An electron and a repulsive charge in a hard sphere with an electric field and a magnetic field

In atomic units and without spin, H = ½(p + A)² + 1/r + z, with A = 0.45(−y, x, 0), in the continuum ball r < 3, with ψ = 0 at its wall. Enclose E, the lowest level with L_z = 0. Levels are counted within that sector.

Bounds are rounded outwards (lower ones and floors down, upper ones up). Gaps come from the printed numbers.

Split off U = z + 0.10125(x² + y²), which is at least −3 in the ball. The rest, including 0.45L_z, separates, and local energies bound its first levels:
level | orbital | at least | with U = −3
1 | 1s | 1.279 | −1.721
2 | 2p | 1.720 | −1.280
3 | 3d | 2.382 | −0.618
4 | 2s | 3.173 | 0.173
5 | 4f | 3.214 | 0.214
6 | 3p | 4.083 | 1.083
7 | 5g | 4.197 | 1.197
8 | 4d | 5.267 | 2.267

Try f = (3 − r)Y(0, 0), where Y(ℓ, m) are normalized spherical harmonics with Condon–Shortley signs.
  zY(0, 0) = r[(√3/3)Y(1, 0)], and ⟨r⟩ = 3/2.
  (x² + y²)Y(0, 0) = r²[(2/3)Y(0, 0) − (2√5/15)Y(2, 0)], and ⟨r²⟩ = 18/7.
With ⟨½p²⟩ = 5/9 and ⟨1/r⟩ = 5/6, ⟨H⟩ ≈ 5/9 + 5/6 + 0.17357, so E ≤ 1.563, and the variance is 1.466. Temple's bound E ≥ ⟨H⟩ − variance/(ρ − ⟨H⟩) needs a floor ρ under level 2 but above ⟨H⟩, and −1.280 is too low.

To raise it, replace U by sU − 3(1 − s), so that every level rises with s. A floor ρ for one level then stays valid at larger s. There, each negative root of (H − ρ)v = μ(H − ρ)²v in a basis gives a floor ρ + 1/μ for one of the levels below (Lehmann). With 105 polynomials, and each s chosen beforehand from their Ritz values:
s | floor used | new floors, from level 1 | seconds, given the matrices
0.3 | 2.267 for level 8 | −0.942, −0.295, 0.351, 1.068, 1.185, 2.037, 2.173 | 0.005
0.55 | 2.037 for level 6 | −0.457, 0.475, 1.170, 1.730, 1.998 | 0.004
0.6 | 1.998 for level 5 | −0.368, 0.616, 1.333, 1.856 | 0.005
0.75 | 1.856 for level 4 | −0.116, 1.017, 1.813 | 0.004
1 | 1.813 for level 3 | 0.275, 1.620 | 0.004
With ρ = 1.620 as the floor for level 2, the single function f gives E ≥ 1.5625 − 1.466/0.0575 ≥ −24. Four orthogonal functions, each normalized, do better:
function | row of H | row of H² | coefficient
(3 − r)Y(0, 0) | 1.562, −0.326, 0.926, −0.094 | 3.907, −2.373, 2.982, 0.532 | 5
(3 − r)(r − 3/2)Y(0, 0) | −0.326, 3.702, 0.612, −0.099 | −2.373, 20.969, 3.087, 0.335 | 1
r(3 − r)Y(1, 0) | 0.926, 0.612, 1.902, 1.000 | 2.982, 3.087, 6.261, 4.466 | −4
r²(3 − r)Y(2, 0) | −0.094, −0.099, 1.000, 2.721 | 0.532, 0.335, 4.466, 11.441 | 1
That mixture has ⟨H⟩ ≈ 21.571/43 ≈ 0.502, ⟨H²⟩ ≈ 32.817/43 ≈ 0.763 and variance 0.511, so 0.04 ≤ E ≤ 0.51.

Lehmann's lower bound is Temple's for the best mixture. Here it and Ritz's upper bound use polynomials in r, x, y and z that vanish at the wall, and Δ ≈ 1.35 is the distance to level 2.
degree | functions | Lehmann from 1.620 | Ritz | gap/Δ | seconds, given the matrices
1 | 1 | −24 | 2 | 19 | 0.003
2 | 3 | −0.08 | 0.66 | 0.55 | 0.004
3 | 6 | 0.15 | 0.39 | 0.18 | 0.004
4 | 10 | 0.263 | 0.304 | 0.030 | 0.003
5 | 15 | 0.2733 | 0.2796 | 0.0047 | 0.004
7 | 28 | 0.27510 | 0.27524 | 1.0e-4 | 0.004
9 | 45 | 0.2751750 | 0.2751794 | 3.3e-6 | 0.005
11 | 66 | 0.275179038 | 0.275179058 | 1.5e-8 | 0.006
The first floor, −1.280, is below E itself.

The best function has ⟨z⟩ ≈ −1.61 (f has 0) and ⟨x² + y²⟩ ≈ 1.10 (f has 1.71), and its largest weights are 0.4432 on Y(1, 0), 0.3528 on Y(0, 0), 0.1666 on Y(2, 0), 0.0329 on Y(3, 0) and 0.0041 on Y(4, 0) (uncertified).

Scaling the applied fields:
factor | steps in s | level 2's floor before | after | lower | upper
0.1 | 1 | 1.420 | 1.728 | 1.25916 | 1.25917
0.3 | 2 | 0.820 | 1.767 | 1.12230 | 1.12231
0.7 | 3 | −0.380 | 1.652 | 0.67523 | 0.67524
1 | 5 | −1.280 | 1.620 | 0.27517 | 0.27518
1.3 | 7 | −2.180 | 1.443 | −0.15559 | −0.15558